Lattice gas on a chain with the infinite-range repulsion 256(3/4)ʳ, altered at short range

Each site of an infinite chain holds at most one classical particle, and every pair at distance r costs V(r) = 256(3/4)ʳ, except that V(2) = 81 and V(4) = 144. Bound the least energy per site, E₀, over all configurations of density θ = 2/9, 3/8, 4/7 or 3/5.

Bounds, including those on the terms of a sum, are rounded outwards (lower ones down, upper ones up). Gaps come from the printed bounds.

Number the particles along the chain. The distance from one to its k-th successor is an integer with mean k/θ. If a potential U is convex, Jensen's inequality says that it costs least when that distance takes only the two nearest integers. Summing over k gives Hubbard's lower bound.

Here V = 192, 81, 108, 144, 243/4, 729/16, … is not convex, as its second difference is −477/4 at r = 4. The greatest convex U below V differs from it in U(3) = 71.634375, U(4) = 62.26875, U(5) = 52.903125 and U(6) = 43.5375.

Another bound treats distances below R exactly, by a linear program over the frequencies of R-site windows. The positive tail can be dropped, or kept as a convex potential by extending it linearly inwards. For R = 5 the extension is 243/2, 1701/16, 729/8 and 1215/16 at r = 1, 2, 3 and 4, which leaves 141/2, −405/16, 135/8 and 1089/16 for the windows. Hubbard's bound on the convex part is then added to theirs.

At θ = 2/9, k = 1 to 2 cost at least (U(4) + U(5))/2 ≥ 57.585 and U(9) ≥ 19.221 per particle. Each further 2 in k adds 9 to the distances, and all those terms add at least 7.314. The sum, times θ, gives E₀ ≥ 18.693. The most even pattern, 100010000 repeated, has E ≤ 28.647. Repeating 101000000 does better, with E ≤ 19.023. So Hubbard's bound leaves a gap of 1.7% of that energy. The table gives the lower bounds from windows, with their gaps.

R | tail dropped | tail kept
5 | 3.000 (84%) | 18.271 (4.0%)
6 | 6.750 (65%) | 18.693 (1.7%)
8 | 11.531 (39%) | 18.693 (1.7%)
10 | 15.802 (17%) | 18.693 (1.7%)

So 18.693 ≤ E₀ ≤ 19.023.

At θ = 3/8, k = 1 to 3 cost at least (U(2) + 2U(3))/3 ≥ 74.7562, (2U(5) + U(6))/3 ≥ 49.7812 and U(8) ≥ 25.6289 per particle. Each further 3 in k adds 8 to the distances, and all those terms add at least 22.3965. The sum, times θ, gives E₀ ≥ 64.711. The most even pattern, 10100100 repeated, has E ≤ 76.018. Domains that repeat 10100101001010000 on 17/32 and 10100 on 15/32 of the chain do better, with E ≤ 73.848. So Hubbard's bound leaves a gap of 12%.

R | tail dropped | tail kept
5 | 32.062 (57%) | 72.853 (1.3%)
6 | 52.312 (29%) | 73.090 (1.0%)
8 | 58.007 (21%) | 73.424 (0.57%)
10 | 64.224 (13%) | 73.524 (0.44%)

So 73.524 ≤ E₀ ≤ 73.848.

At θ = 4/7, k = 1 to 4 cost at least (U(1) + 3U(2))/4 = 108.75, (U(3) + U(4))/2 ≥ 66.951, (3U(5) + U(6))/4 ≥ 50.561 and U(7) ≥ 34.171 per particle. Each further 4 in k adds 7 to the distances, and all those terms add at least 52.626. The sum, times θ, gives E₀ ≥ 178.89. The most even pattern, 1101010 repeated, has E ≤ 216.29. Domains that repeat 110101101011010010 on 9/14 and 11010 on 5/14 of the chain do better, with E ≤ 213.78. So Hubbard's bound leaves a gap of 16%.

R | tail dropped | tail kept
5 | 126.21 (41%) | 212.69 (0.51%)
6 | 158.75 (26%) | 212.83 (0.44%)
8 | 179.50 (16%) | 213.23 (0.26%)
10 | 193.23 (9.6%) | 213.46 (0.15%)

So 213.46 ≤ E₀ ≤ 213.78.

At θ = 3/5, k = 1 to 3 cost at least (U(1) + 2U(2))/3 = 118, (2U(3) + U(4))/3 ≥ 68.51 and U(5) ≥ 52.90 per particle. Each further 3 in k adds 5 to the distances, and all those terms add at least 98.81. The sum, times θ, gives E₀ ≥ 202.93. The most even pattern, 11010 repeated, has E ≤ 238.95. No period of up to 18 sites does better. So Hubbard's bound leaves a gap of 15%.

R | tail dropped | tail kept
5 | 142.80 (40%) | 238.94 (0.0042%)
6 | 179.25 (25%) | 238.94 (0.0042%)
8 | 202.03 (15%) | 238.94 (0.0042%)
10 | 216.12 (9.6%) | 238.94 (0.0042%)

So 238.94 ≤ E₀ ≤ 238.95, which meet to within rounding.

The linear programs took 0.6 s.